The ground-state spin of spins 1 on a butterfly with four outer sites

All 8 sites have spin s = 1. H = Σ J Sᵢ·Sⱼ over 13 bonds:
J = 3 on 1–4, 2–4
J = 2 on 4–6, 4–8
J = 1 on 1–2, 1–3, 2–3, 3–5, 3–7
J = −1 on 1–5, 1–6, 2–7, 2–8
Without diagonalizing, which total spin from 0 to 8 has the least energy E(S)? M is the total Sᶻ.

Bounds are rounded outwards (lower ones down, upper ones up). Differences and the percentage come from the printed bounds.

Lieb–Mattis fails on the loop 1–2–3–1, with its 3 antiferromagnetic bonds. A best collinear state turns 3, 4 down and frustrates 1–2, for an energy −19 + 2×1 = −17 and |M| = 4.

S(A) sums the spins on the sites A, and a ⊗ b → c gives the sizes of two spins and of their sum. In a coupled state Sᵢ acts as gᵢS(A) (projection theorem), with g = 1 at first. Joining A to B adds the energy K times the product S(A)·S(B), where K = Σ J gᵢgⱼ over the bonds between them:
  Align S(1,2,6,8) to 4: g = 1/4, inner bonds 1×1 − 2×1×1 = −1.
  Align S(5,7) to 2: g = 1/2.
  S(1,2,6,8) with S₄, 4 ⊗ 1 → 3: product (12 − 20 − 2)/2 = −5, K = 2×3×(1/4) + 2×2×(1/4) = 2.5, energy −12.5; g scales by (20 − 5)/12 = 5/4 and −1/4.
  S(1,2,4,6,8) with S(5,7), 3 ⊗ 2 → 5: product (30 − 12 − 6)/2 = 6, K = −2×1×(5/16)×(1/2) = −0.3125, energy −1.875; g scales by (12 + 6)/30 = 3/5 and 2/5.
  S(1,2,4…8) with S₃, 5 ⊗ 1 → 4: product (20 − 30 − 2)/2 = −6, K = 2×1×(3/16) + 2×1×(1/5) = 0.775, energy −4.65.
So min E ≤ −1 − 12.5 − 1.875 − 4.65 = −20.025, with S = 4. A matrix-product state certifies E(4) ≤ −20.238. Any sector with a lower bound above that is out.

Split H − 4.6M into solvable pieces, whose minima add up to a lower bound. M′ is a piece's own M:
  −S₁·S₅ is least at 1 ⊗ 1 → 2: −1; likewise S₂·S₇
  −S₁·S₆ is least at 1 ⊗ 1 → 2: −1; likewise S₂·S₈
  0.6 S₃·S(5,7) − 1.8M′ is least at 1 ⊗ 2 → 2: 0.6×(−1) − 1.8×2 = −4.2
  0.2 S₃·S(1,5,7) − 0.6M′ is least at 1 ⊗ 3 → 2: 0.2×(−4) − 0.6×2 = −2; likewise S₃·S(2,5,7)
  1.55 S₄·S(1,2) is least at 1 ⊗ 2 → 1: 1.55×(−3) = −4.65
  0.75 S₄·S(1,6,8) − 2.2M′ is least at 1 ⊗ 3 → 2: 0.75×(−4) − 2.2×2 = −7.4; likewise S₄·S(2,6,8)
  0.5 S₄·S(1,2,6,8) is least at 1 ⊗ 4 → 3: 0.5×(−5) = −2.5
  0.4 S(1,2,3)² − 1.6M′ is least at spin 1: 0.4×2 − 1.6×1 = −0.8
  0.1 S(1,2,4)² − 0.2M′ is least at spin 0: 0.1×0 − 0.2×0 = 0
Bonds in several pieces get their full J: 0.8 + 0.2 = 1 on 1–2, 1–3; 1.55 + 0.75 + 0.5 + 0.2 = 3 on 1–4; 0.6 + 2×0.2 = 1 on 3–5; 2×0.75 + 0.5 = 2 on 4–6 (and bonds equivalent by symmetry). The pieces' fields total 2.2 + 1.6 + 0.6 + 0.2 = 4.6 on 1, 2; 1.8 + 1.6 + 2×0.6 = 4.6 on 3; 2×2.2 + 0.2 = 4.6 on 4; 1.8 + 2×0.6 = 3 on 5, 7; 2×2.2 = 4.4 on 6, 8. The field missing on single spins costs at most 2×1.6×1 + 2×0.2×1 = 3.6. Subtract the squares' s(s+1) terms, 3. The sum is −2×1 − 2×1 − 4.2 − 2×2 − 4.65 − 2×7.4 − 2.5 − 0.8 − 3.6 − 3 = −41.55, so at M = S, E(S) ≥ −41.55 + 4.6S. That reaches −20.238 at S ≈ 4.63, and excludes S ≥ 5.

A moment bound minimizes ⟨H⟩ requiring only ⟨O†O⟩ ≥ 0 for spin polynomials O of a given degree (at degree 3, scalars and vectors on connected sites), and that S² acts as S(S+1) in the moments used. Optimality adds two facts about a sector's lowest state: ⟨[H, Sᵢ·Sⱼ×Sₖ]⟩ = 0, and ⟨[O, [H, O]]⟩ ≥ 0 for O = Σ c Sᵢ·Sⱼ. Certified bounds on E(S) (costs are for S = 4), with a dash where one wasn't run:
S | multiplets | degree 1 (16 moments, <0.1 s) ≥ | degree 2 (230, 0.1 s) ≥ | + optimality (230, 0.2 s) ≥ | + degree 3 (1111, 1 s) ≥ | trial ≤
0 | 91 | −20.862 | −14.463 | – | – | –
1 | 232 | −24.456 | −16.043 | – | – | –
2 | 280 | −26.939 | −17.469 | – | – | –
3 | 238 | −29.266 | −18.896 | −18.877 | −18.732 | −18.720
4 | 154 | −31.489 | −20.268 | −20.257 | −20.239 | −20.238
5 | 76 | −33.626 | −16.504 | −16.487 | −16.449 | −16.447
The spins not listed are already excluded.

Degree 1 removes none; degree 2 removes S = 0 to 3. E(4) is enclosed to 0.001 (0.0049% of 20.238). So the ground state has S = 4, as the collinear state suggests. The lowest level of another spin lies between −18.732 + 20.238 = 1.506 and −18.72 + 20.239 = 1.519 higher.

Uncertified mean ⟨Sᶻᵢ⟩ at M = S = 4 in the last relaxation (trial state in brackets): 0.88 (0.89) on {1,2}, −0.77 (−0.77) on {3}, −0.75 (−0.75) on {4}, 0.93 (0.93) on {5,7}, 0.95 (0.95) on {6,8}. Over all sites they add up to M, apart from rounding.